Quantum free energy of a sextic well with a negative quartic term at T = 1/3

With ħ and Boltzmann's constant 1, H = p²/2 + V on the whole line, and V = (1/4)x⁶ − (1/2)x⁴ + 2x² + (1/2)x. Bound F = −T ln Z, where Z = tr e^(−H/T).

Bounds are rounded outwards (lower ones down, upper ones up), and the gaps between them come from the printed numbers, unless stated otherwise.

Take a Gaussian state centred at −1/8 with variances 1/4 in x and 1 in p. By Wick, ⟨x⁶⟩ ≈ 0.2792, ⟨x⁴⟩ ≈ 0.2112 and ⟨x²⟩ ≈ 0.26563, so ⟨H⟩ ≈ 0.5000 + 0.0698 − 0.1056 + 0.5313 − 0.0625 ≈ 0.9330. The variances' product is (n + ½)² = 1/4, and that Bose occupation n gives the entropy S = (n + 1)ln(n + 1) − n ln n = 0. Any state has ⟨H⟩ − TS ≥ F (Gibbs–Bogoliubov), so F ≤ 0.9330.

Oscillator states |n⟩ of frequency 2 about −1/7 have ⟨H⟩ ≈ 0.078125n³ − 0.041614n² + 1.9676n + 0.93346, whose lowest values are 0.933, 2.938, 5.327, 8.571, 13.138. By Peierls's inequality their Boltzmann factors sum to at most Z, so all those with n ≤ 39 together give F ≤ 0.9327.

From below, V = (7/4)x² + (1/2)x + P with P = ((1/4)x²)(x² − 1)² ≥ 0. Dropping P lowers every level, and leaves a harmonic well with floor −1/28 at −1/7 and ω² = 7/2. The floor plus T ln(2 sinh(ω/2T)), about −0.03571 + 0.93419, gives F ≥ 0.8984.

Golden–Thompson, tr e^(A+B) ≤ tr e^A e^B, puts F above its classical value: Z ≤ √(T/2π) ∫e^(−V/T). The first factor is 0.2303, and interval arithmetic puts the integral at most 0.8245, so F ≥ 0.5537. Keeping ω²(x + 1/7)²/2 with the kinetic energy, for ω = 13/7, Mehler's kernel gives Z ≤ √(ω/(2π sinh(ω/T))) ∫exp((κ(x + 1/7)² − V)/T) with κ = ω²/2 − Tω tanh(ω/2T) ≈ 1.110. The first factor is 0.04743, and with κ unrounded the integral is at most 1.333, so F ≥ 0.9203.

Jensen's inequality for paths about their centroid (Feynman–Hibbs) smears V with variance 1/(12T) = 1/4 into (1/4)x⁶ + (7/16)x⁴ + (125/64)x² + (1/2)x + 119/256. The same formula then bounds Z from below, with an integral of at least 0.19197, so F ≤ 1.0396. Binding paths to their centroid with frequency ω = 2 (Feynman–Kleinert) cuts the variance to v = (T/ω²)(u coth u − 1) ≈ 0.16791, where u = ω/2T, and adds T ln(sinh u/u) − ω²v/2 ≈ 0.0661. The potential is then about 0.25x⁶ + 0.1297x⁴ + 1.813x² + 0.5x + 0.3774. Unrounded, it gives an integral of at least 0.26538, so F ≤ 0.9317.

Another split, picked for its gap in a larger basis, is V = (35/16)x² + (1/2)x − 9/16 + P with P = ((1/4)x² + 1/4)(x² − 3/2)². Now keep P, and let Π project on the harmonic well's lowest states. The levels of ΠHΠ bound F from above. Replacing P by the smaller PΠ(ΠPΠ)⁻¹ΠP (Bazley–Fox) bounds it from below, and changes only finitely many harmonic levels, so the rest sum exactly. Gaps are relative to the estimated mean energy above V's minimum, Δ ≈ 0.967.
states | F ≥ | F ≤ | gap/Δ | time
2 | 0.9281 | 0.9334 | 0.55% | <0.01 s
4 | 0.9287 | 0.9315 | 0.29% | <0.01 s
6 | 0.92921 | 0.92963 | 0.043% | <0.01 s
8 | 0.92925 | 0.92945 | 0.021% | <0.01 s
12 | 0.9292806 | 0.9292888 | 0.00085% | <0.01 s
16 | 0.9292820 | 0.9292829 | 9.3×10⁻⁵% | <0.01 s
With 8 states the first levels lie in [0.9301, 0.9304], [2.894, 2.897], [5.04, 5.06], [7.51, 7.56], [10.21, 10.41]. With the first split, 12 states would leave an unrounded gap of 0.0011% of Δ.

These are the bounds on F over a range of temperatures, with each simple method's parameters chosen anew.
T | harmonic: F ≥ | classical: F ≥ | Mehler: F ≥ | 16 states | Gaussian: F ≤ | Peierls: F ≤ | Hibbs: F ≤ | Kleinert: F ≤
4/3 | 0.523 | 0.462 | 0.584 | [0.598, 0.599] | 0.624 | 0.617 | 0.603 | 0.600
2/3 | 0.858 | 0.671 | 0.885 | [0.894, 0.895] | 0.901 | 0.901 | 0.915 | 0.897
1/3 | 0.898 | 0.553 | 0.920 | [0.929, 0.930] | 0.933 | 0.933 | 1.040 | 0.932
1/6 | 0.899 | 0.378 | 0.919 | [0.930, 0.931] | 0.933 | 0.934 | 1.535 | 0.933
1/12 | 0.899 | 0.231 | 0.916 | [0.930, 0.931] | 0.933 | 0.933 | 4.578 | 0.933